Spin conditions in density-matrix bounds: diphosphorus (P₂) at 3.8 Å, (10e, 8o)

The bond is stretched from 1.89 to 3.8 Å. H is the Coulomb Hamiltonian of 10 electrons in the 8 natural orbitals of a CASSCF/def2-SVP solution, averaged equally over ³B₁u and ¹Ag, with 10 inner orbitals (3 ag, 1 b₂g, 1 b₃g, 3 b₁u, 1 b₂u, 1 b₃u) kept full. This finite model is defined by its integrals in double precision, and its lower bounds say nothing about the continuum.

Orbitals (D2h labels; main atomic weights):
1 (ag): mainly s (σ); P 3s 94%
2 (b₁u): mainly s (σ); P 3s 95%
3 (ag): σ; P 3p 100%
4 (b₂u), 5 (b₃u): π; P 3p 100%
6 (b₂g), 7 (b₃g): π*; P 3p 100%
8 (b₁u): σ*; P 3p 100%

The determinant Φ with occupations |22221100⟩ and unpaired spins up lies at −680.9049 hartree. E is H's lowest triplet eigenvalue, in millihartree (mEh) from there, and −E will be called the correlation energy. How much does each way of imposing the spin tighten the lower bound, and can the bounds order the triplet and the singlet of this H?

Energy bounds are rounded outwards (lower ones down, upper ones up). The gaps and percentages that follow come from the printed numbers.

⟨H⟩ is linear in the one- and two-electron density matrices (the moments), so its minimum under conditions that every state obeys is a lower bound, here certified in interval arithmetic. The minimizing moments are called the optimum. With annihilators a, occupations n = a†a and their total N, ⟨B†B⟩ ≥ 0 for any linear combination B of monomials aa (D), a†a† (Q) or a†a (G). For aaa (T1) or a†aa (T2), the three-electron terms cancel in ⟨B†B + BB†⟩ ≥ 0. T2′ is ⟨B†B + CC†⟩ ≥ 0, where C is of type a†aa and B adds single annihilators to it.

Full CI (192 ³B₁u functions) gives a state Ψ with the leading weights |22111111⟩ 0.150, |22221100⟩ 0.112, |22212010⟩ 0.112, |22210210⟩ 0.095, |22201120⟩ 0.095, |22122001⟩ 0.069 and occupations 2.000, 1.999, 1.219, 1.039, 1.039, 0.961, 0.961, 0.782. With such a weight, Φ may lie well above the Hartree–Fock determinant, which would make relative gaps look smaller. Ψ proves E ≤ −291.506 and is numerically exact, so a lower bound's gap to that is its own slack. The lowest singlet (¹Ag, led by |22211110⟩ 0.118, |22222000⟩ 0.106) is at most −292.345, the lowest quintet (⁵Ag, led by |22211110⟩ 0.269, |22121101⟩ 0.161) is at most −289.7 and the lowest septet (⁷B₁u, led by |22111111⟩ 0.9996, |12211111⟩ 0.0002) is at most −286.8.

With only ⟨X(N − 10)⟩ = 0, for X = 1 or a†a, every spin is admitted, so the singlet caps the bound at −292.345. ⟨X(S_z − 1)⟩ = 0 admits every S ≥ 1. ⟨S²⟩ = 2 on spin-averaged moments admits mixtures, such as 2/3 singlet and 1/3 quintet (2/3×0 + 1/3×6 = 2). Those trial states give 2/3×(−292.345) + 1/3×(−289.7) ≈ −291.5, which is close to E. One can also fix ⟨S²⟩ together with any S_z of the triplet. In the top component, S_z = 1, which is Ψ's and has 6 ↑ and 4 ↓ electrons, ⟨S₋S₊⟩ = 2 − 1×2 = 0, so ⟨XS₊⟩ = 0 as well.

Lower bounds on E, with gaps over the correlation energy:
imposed | moments | DQG | DQG+T1 | DQG+T1+T2′ | seconds | ⟨S²⟩ at DQG
no spin | 202 | −295.02 (1.2%) | −293.398 (0.65%) | −292.391 (0.30%) | 0.2/0.3/1.4 | 1.13
S², averaged | 202 | −294.95 (1.2%) | −292.690 (0.41%) | −291.652 (0.050%) | 0.1/0.3/1.0 | 2.00
S_z = 1 alone | 480 | −292.964 (0.50%) | −292.207 (0.24%) | −291.554 (0.016%) | 0.6/0.8/4.3 | 2.93
S², S_z = 0 | 480 | −294.92 (1.2%) | −292.620 (0.38%) | −291.646 (0.048%) | 0.3/0.6/3.8 | 2.00
S², S_z = 1, S₊ | 480 | −292.775 (0.44%) | −292.035 (0.18%) | −291.550 (0.015%) | 0.3/0.8/4.8 | 2.00

The top component closes 63% of the averaged DQG gap.

With S_z = 1 alone, the DQG optimum breaks ⟨XS₊⟩ = 0 for X = a†₆↓a₆↑.
term of XS₊ | Ψ | that optimum
a†₁↑a†₆↓a₆↑a₁↓ | 0.000 | 0.000
a†₂↑a†₆↓a₆↑a₂↓ | 0.000 | 0.000
a†₃↑a†₆↓a₆↑a₃↓ | −0.015 | −0.007
a†₄↑a†₆↓a₆↑a₄↓ | −0.013 | 0.006
a†₅↑a†₆↓a₆↑a₅↓ | 0.010 | 0.096
n₆↓ − n₆↑n₆↓ | 0.049 | 0.130
a†₆↓a†₇↑a₇↓a₆↑ | −0.013 | 0.044
a†₆↓a†₈↑a₈↓a₆↑ | −0.017 | −0.017
sum | 0.001 (0 before rounding) | 0.252

Even in the top component, the DQG optimum violates T1, for example on orbitals 4, 5 [π] and 6, 7 [π*]. Take B₁ = a₅↓a₅↑a₄↑ and B₂ = a₇↓a₆↑a₅↑ (braces are anticommutators).
rounded mean of | Ψ | DQG
{B₁†, B₁} = n₄↑n₅↑n₅↓ + (1−n₄↑)(1−n₅↑)(1−n₅↓) = 1 − n₄↑ − n₅↑ − n₅↓ + n₄↑n₅↑ + n₄↑n₅↓ + n₅↑n₅↓ | 0.285 | 0.269
{B₂†, B₂} = n₅↑n₆↑n₇↓ + (1−n₅↑)(1−n₆↑)(1−n₇↓) | 0.224 | 0.217
{B₁†, B₂} = −[n₅↑ + (1−n₅↑)]a†₄↑a†₅↓a₇↓a₆↑ = −a†₄↑a†₅↓a₇↓a₆↑ | 0.249 | 0.252
In the last column the cross term's size exceeds the Cauchy–Schwarz limit √(0.269×0.217) = 0.242. For B = B₁ − B₂, ⟨B†B + BB†⟩ = 0.269 + 0.217 − 2×0.252 = −0.018, against 0.011 in Ψ. Alone, this 2×2 block gains next to nothing.

There too, the DQG optimum violates T2, for example on orbitals 4, 5 [π] and 6, 7 [π*]. Take B₁ = a†₄↑a₆↓a₆↑ and B₂ = a†₇↓a₆↓a₅↓.
rounded mean of | Ψ | DQG
{B₁†, B₁} = (1−n₄↑)n₆↑n₆↓ + n₄↑(1−n₆↑)(1−n₆↓) = n₄↑ − n₄↑n₆↑ − n₄↑n₆↓ + n₆↑n₆↓ | 0.285 | 0.268
{B₂†, B₂} = n₅↓n₆↓(1−n₇↓) + (1−n₅↓)(1−n₆↓)n₇↓ | 0.224 | 0.210
{B₁†, B₂} = [n₆↓ + (1−n₆↓)]a†₆↑a†₇↓a₅↓a₄↑ = a†₆↑a†₇↓a₅↓a₄↑ | −0.249 | −0.252
In the last column the cross term's size exceeds the Cauchy–Schwarz limit √(0.268×0.210) = 0.237. For B = B₁ + B₂, ⟨B†B + BB†⟩ = 0.268 + 0.210 − 2×0.252 = −0.026, against 0.011 in Ψ. Alone, this 2×2 block gains next to nothing.

With averaged moments, the DQG optimum violates T1, for example on orbitals 3 [σ], 5 [π], 6 [π*] and 8 [σ*]. Take B₁ = a₆↑a₃↓a₃↑ and B₂ = a₈↑a₅↓a₃↑.
rounded mean of | averaged Ψ | DQG
{B₁†, B₁} = n₃↑n₃↓n₆↑ + (1−n₃↑)(1−n₃↓)(1−n₆↑) = 1 − n₃↑ − n₃↓ − n₆↑ + n₃↑n₃↓ + n₃↑n₆↑ + n₃↓n₆↑ | 0.299 | 0.470
{B₂†, B₂} = n₃↑n₅↓n₈↑ + (1−n₃↑)(1−n₅↓)(1−n₈↑) | 0.148 | 0.049
{B₁†, B₂} = [n₃↑ + (1−n₃↑)]a†₃↓a†₆↑a₈↑a₅↓ = a†₃↓a†₆↑a₈↑a₅↓ | −0.179 | −0.191
In the last column the cross term's size exceeds the Cauchy–Schwarz limit √(0.470×0.049) = 0.152. For B = B₁ + 2B₂, ⟨B†B + BB†⟩ = 0.470 + 4×0.049 − 4×0.191 = −0.098, against 0.175 in the averaged Ψ.

The singlet is bounded with averaged moments and ⟨S²⟩ = 0. With the top component's bounds and the two trial energies, that encloses its height above the triplet.
conditions | singlet ≥ | at least | at most
DQG | −294.50 | −294.50 − (−291.506) = −2.994 | −292.345 − (−292.775) = 0.430
DQG+T1 | −292.976 | −292.976 − (−291.506) = −1.470 | −292.345 − (−292.035) = −0.310
DQG+T1+T2′ | −292.388 | −292.388 − (−291.506) = −0.882 | −292.345 − (−291.550) = −0.795
DQG+T1 proves that the singlet is the lower of the two in these orbitals, and the last rung pins the splitting to a width of 0.087, or 10% of the trial energies' difference.